A particle in a polyiamond of 14 triangles

▲A ▼B ▲C ▼D ▲E ▼F
▼G ▲H ▼I ▲J ·· ··
▲K ▼L ▲M ▼N ·· ··

These equilateral triangles of side 1 are joined along their common edges. Bound the lowest eigenvalue λ₁ of the continuum −∇² with hard walls. Which corners limit the accuracy?

Bounds are rounded outwards (lower ones down, upper ones up), and the tabulated levels μ are rounded down. Gaps come from the printed bounds.

The area is 7√3/2, so Faber–Krahn gives λ₁ ≥ 2.997. Along the three lattice directions, chord lengths ℓ are at most (3, 3, 3) in C; (3, 3, 2) in A, B, H, I and L; (3, 2, 2) in G, J, M and N. Each chord costs at least π²/ℓ², |∇ψ|² is 2/3 of the three squared derivatives' sum, and no triangle, listed or not, has a smaller Σ1/ℓ² than the first, so λ₁ ≥ (2π²/3)(1/9 + 1/9 + 1/9) ≥ 2.193.

Crouzeix–Raviart functions are linear on each triangle and match only at edge midpoints. Their lowest level μ obeys μu = 16u − 4s, where s sums u over the other edges of an edge's two triangles. By Collatz–Wielandt, the largest s/u for any positive u on the 15 inner edges bounds μ from below:

edge | u | s | s/u ≤
AB | 27 | 30 + 53 = 83 | 3.075
AG | 30 | 27 + 66 = 93 | 3.100
BC | 53 | 27 + 51 + 86 = 164 | 3.095
CD | 51 | 53 + 86 + 19 = 158 | 3.099
CI | 86 | 53 + 51 + 96 + 68 = 268 | 3.117
DE | 19 | 51 + 7 = 58 | 3.053
EF | 7 | 19 | 2.715
GH | 66 | 30 + 96 + 80 = 206 | 3.122
HI | 96 | 86 + 66 + 80 + 68 = 300 | 3.125
HL | 80 | 66 + 96 + 41 + 47 = 250 | 3.125
IJ | 68 | 86 + 96 + 30 = 212 | 3.118
JN | 30 | 68 + 25 = 93 | 3.100
KL | 41 | 80 + 47 = 127 | 3.098
LM | 47 | 80 + 41 + 25 = 146 | 3.107
MN | 25 | 30 + 47 = 77 | 3.080

So μ ≥ 16 − 4×25/8 = 7/2, from HI and HL. Liu's bound 1/λ₁ ≤ 1/μ + (0.1893h)² allows for what such functions miss on triangles of side h. With h = 1 it gives λ₁ ≥ 3.109. From above, take a continuous piecewise linear ψ with these values on the lattice with h = 1/2, where dots lie on the wall:

     ·   ·   ·   ·   ·   ·   ·
   ·   7   9   5   1   0   ·
 ·   8  15  13   ·   ·   ·
   ·  12  18  12   ·
     ·  13  15   8   ·
   ·   5   9   7   ·
 ·   ·   ·   ·   ·

With Σψ² = 1839 and Σψψ′ = 4111 over neighbouring pairs, λ₁ ≤ 32(5517 − 4111)/(5517 + 4111) ≤ 4.674. On finer meshes, the same two methods give:

h | edges | μ | lower | upper | gap/upper | time
1/2 | 72 | 3.949 | 3.814 | 4.669 | 18% | 10 ms
1/4 | 312 | 4.1059 | 4.068 | 4.346 | 6.4% | 20 ms
1/8 | 1296 | 4.16469 | 4.155 | 4.249 | 2.2% | 30 ms
1/16 | 5280 | 4.1867 | 4.184 | 4.218 | 0.81% | 0.3 s (also bounding λ₂ to λ₅)

The finest mesh also proves λ₂ ≥ ρ = 8.27. For a normalized trial state u of energy Λ < ρ and a field σ with div σ = −Λu, let η² = ∫|σ − ∇u|². Lehmann–Goerisch gives 1/λ₁ ≤ 1/Λ + ρη²/(Λ²(ρ − Λ)).

degree | triangles | η² | lower | upper Λ | gap/upper | time
2 | 56 | 0.057 | 4.12 | 4.243 | 2.9% | 10 ms
4 | 56 | 0.013 | 4.182 | 4.209 | 0.64% | 20 ms
2 | 112, graded | 0.011 | 4.188 | 4.211 | 0.55% | 20 ms
4 | 168, graded | 6.4×10⁻⁵ | 4.20083 | 4.20097 | 0.0033% | 40 ms

At a corner of angle θ, ψ grows as r to the power 180°/θ. With degree 4 and no grading, the small triangles that touch singular corners hold these shares of η²:

corner shared by | angle | exponent | share
CDEIJ | 300° | 3/5 | 81.8%
GHKL | 240° | 3/4 | 17.3%
JN | 120° | 3/2 | 0.1%
AG | 120° | 3/2 | 0.1%
AB | 120° | 3/2 | 0.1%
MN | 120° | 3/2 | 0.1%
EF | 120° | 3/2 | <0.1%

The rest of the mesh holds 0.4% (rounding makes the sum 99.9%).